An off-centre donor in a parabolic dot

The confinement has ω_x = 4, ω_y = 4 and ω_z = 0.5. In effective atomic units and without spin, H = ½p² + 8(x − 1)² + 8y² + 0.125z² − 1/r. Enclose E, the lowest level with even parity under y → −y and even parity under z → −z, in the 3D continuum.

Bounds, including intermediate ones, are rounded outwards (lower ones down, upper ones up). Gaps and percentages come from the printed numbers.

Expanded, H = H₀ − 1/r with H₀ = ½p² + 8ρ² + 0.125z² − 16x + 8, where ρ² = x² + y². Its normal modes have Ω = 4 along x; Ω = 4 along y; Ω = 0.5 along z. So its spectrum in the sector starts at E₀ = 4.25.

Dropping the harmonic terms leaves the Coulomb level n = 1, so E ≥ −1/2. Giving 0.21p² to the attraction puts its level n = 1 at −0.5/0.42. Then H₀ − 0.21p² starts at 4.25·√0.58 ≥ 3.2367. Together, E ≥ 2.0462. From above, the trial function e^(−λr) with nℓ, abs(m) = 1s, 0 has ⟨H⟩ = 0.5λ² − λ + 8 + 16.125/λ², and λ = 2.7 gives E ≤ 11.1570.

To prove E ≥ ε, show that H − ε has no negative eigenvalue. For a share t of the kinetic energy, write H − ε = [t(p² + λ²)/2 − 1/r] + W. The bracket is diagonal in the Sturmians, which are Coulomb functions with the common exponent λ and ⟨1/r⟩ = 1. Its entries are tλn − 1, with n = radial nodes + ℓ + 1, so only the first few are negative. If W ≥ 0, then W ≥ WP(PWP)⁻¹PW for any projector P (Aronszajn), and with P on a few Sturmians that leaves a finite matrix. For one function φ, with w = ⟨s, Wφ⟩ on each Sturmian s, the determinant changes sign, so that one negative eigenvalue is lifted, if ⟨φ, Wφ⟩ + Σw²/(tλn − 1) < 0. Sturmians left out of a table have w = 0.

Take t = 0.141, λ = 4 and ε = 2.81. Then H₀ − 0.0705p² starts at 4.25·√0.859 ≥ 3.9389. That is at least ε + tλ²/2 = 3.938, so W ≥ 0. For the single Sturmian φ with nℓ, abs(m) = 1s, 0,
  Wφ = [3.436/r − 2.81 + 8ρ² + 0.125z² − 16x]φ.
The table has each operator's element between s and φ at λ = 1. By scaling, w is their sum with the weights −2.81/4 = −0.7025, 8/4³ = 0.125, 0.125/4³ ≈ 0.0019531 and −16/4² = −1, plus 3.436 for s = φ.
s (nℓ, abs(m)) | overlap | ρ² | z² | x | w | tλn − 1 | w²/(tλn − 1)
1s, 0 | 1 | 2 | 1 | 0 | 2.985 | −0.436 | −20.44
2s, 0 | −√2/2 | −3√2 | −3√2/2 | 0 | −0.03773 | 0.128 | 0.011
2p, 1 | 0 | 0 | 0 | −√2 | 1.414 | 0.128 | 15.62
3s, 0 | 0 | 2√3 | √3 | 0 | 0.4364 | 0.692 | 0.2752
3p, 1 | 0 | 0 | 0 | √2/2 | −0.7071 | 0.692 | 0.7225
3d, 0 | 0 | −√6 | √6 | 0 | −0.3014 | 0.692 | 0.1313
4s, 0 | 0 | −1 | −1/2 | 0 | −0.1260 | 1.256 | 0.013
4d, 0 | 0 | 1 | −1 | 0 | 0.1230 | 1.256 | 0.012
The last column and ⟨φ, Wφ⟩ = 2.985 add up to −0.67 < 0. That lifts the bracket's only negative entry, so E ≥ 2.81.

Now P takes all Sturmians with n ≤ N. The upper bound is Rayleigh–Ritz's in the same shells, with its own λ, and both are checked in interval arithmetic.
N | functions | λ | t | lower | upper | gap/binding | seconds, given λ
1 | 1 | 4 | 0.141 | 2.81 | 11.2 | 9.8 | 0.02
2 | 3 | 3.5 | 0.125 | 3.18 | 6.3 | 3.7 | 0.02
3 | 7 | 4 | 0.093 | 3.30 | 4.6 | 1.5 | 0.02
5 | 22 | 4 | 0.087 | 3.364 | 3.70 | 0.39 | 0.02
7 | 50 | 4 | 0.085 | 3.382 | 3.458 | 0.089 | 0.03
10 | 125 | 5 | 0.0584 | 3.3925 | 3.4027 | 0.012 | 0.1
14 | 308 | 6 | 0.04239 | 3.39578 | 3.39631 | 6.2e-4 | 1
17 | 525 | 6 | 0.04238 | 3.395932 | 3.396019 | 1.0e-4 | 5
The binding energy obeys 0.853981 ≤ E₀ − E ≤ 0.854068, and relative gaps use its lower end. The earlier lower bounds fall short of the best upper one by 456% (free atom), 158% (shared kinetic energy) and 69% (one-function projection). For a host like InAs (mass 0.023, permittivity 15) the energy unit is 2.78 meV, so this level lies about 2.37 meV below E₀.

Keeping only the lowest angular momenta, at N = 14 and the same λ, with t searched afresh:
max ℓ | its weight in ψ at N = 17 (uncertified) | lower | upper
0 | 0.3128 | 2.51 | 10.8
1 | 0.4022 | 3.06 | 5.9
2 | 0.1668 | 3.28 | 4.24
3 | 0.0713 | 3.345 | 3.74
4 | 0.0295 | 3.371 | 3.54

The best Ritz function's moments (uncertified), with the first trial's in brackets, are ⟨1/r⟩ ≈ 0.908 (2.70), ⟨x²⟩ ≈ 1.04 (0.137), ⟨y²⟩ ≈ 0.122 (0.137), ⟨z²⟩ ≈ 0.640 (0.137) and ⟨x⟩ ≈ 0.953 (0).

Other levels, bounded the same way:
sector | level | lower | upper | level − E ≥ | ≤
even in y, odd in z | 1 | 4.1683 | 4.1725 | 0.7722 | 0.7766
odd in y, even in z | 1 | 7.4898 | 7.4916 | 4.0937 | 4.0957
odd in y, odd in z | 1 | 8.197 | 8.211 | 4.800 | 4.816

Varying a factor on the confining frequencies:
factor | E₀ | binding at least | at most
0.3 | 1.275 | 0.84680 | 0.84682
0.7 | 2.975 | 0.84840 | 0.84857
1 | 4.25 | 0.85398 | 0.85407
1.4 | 5.95 | 0.8658 | 0.8676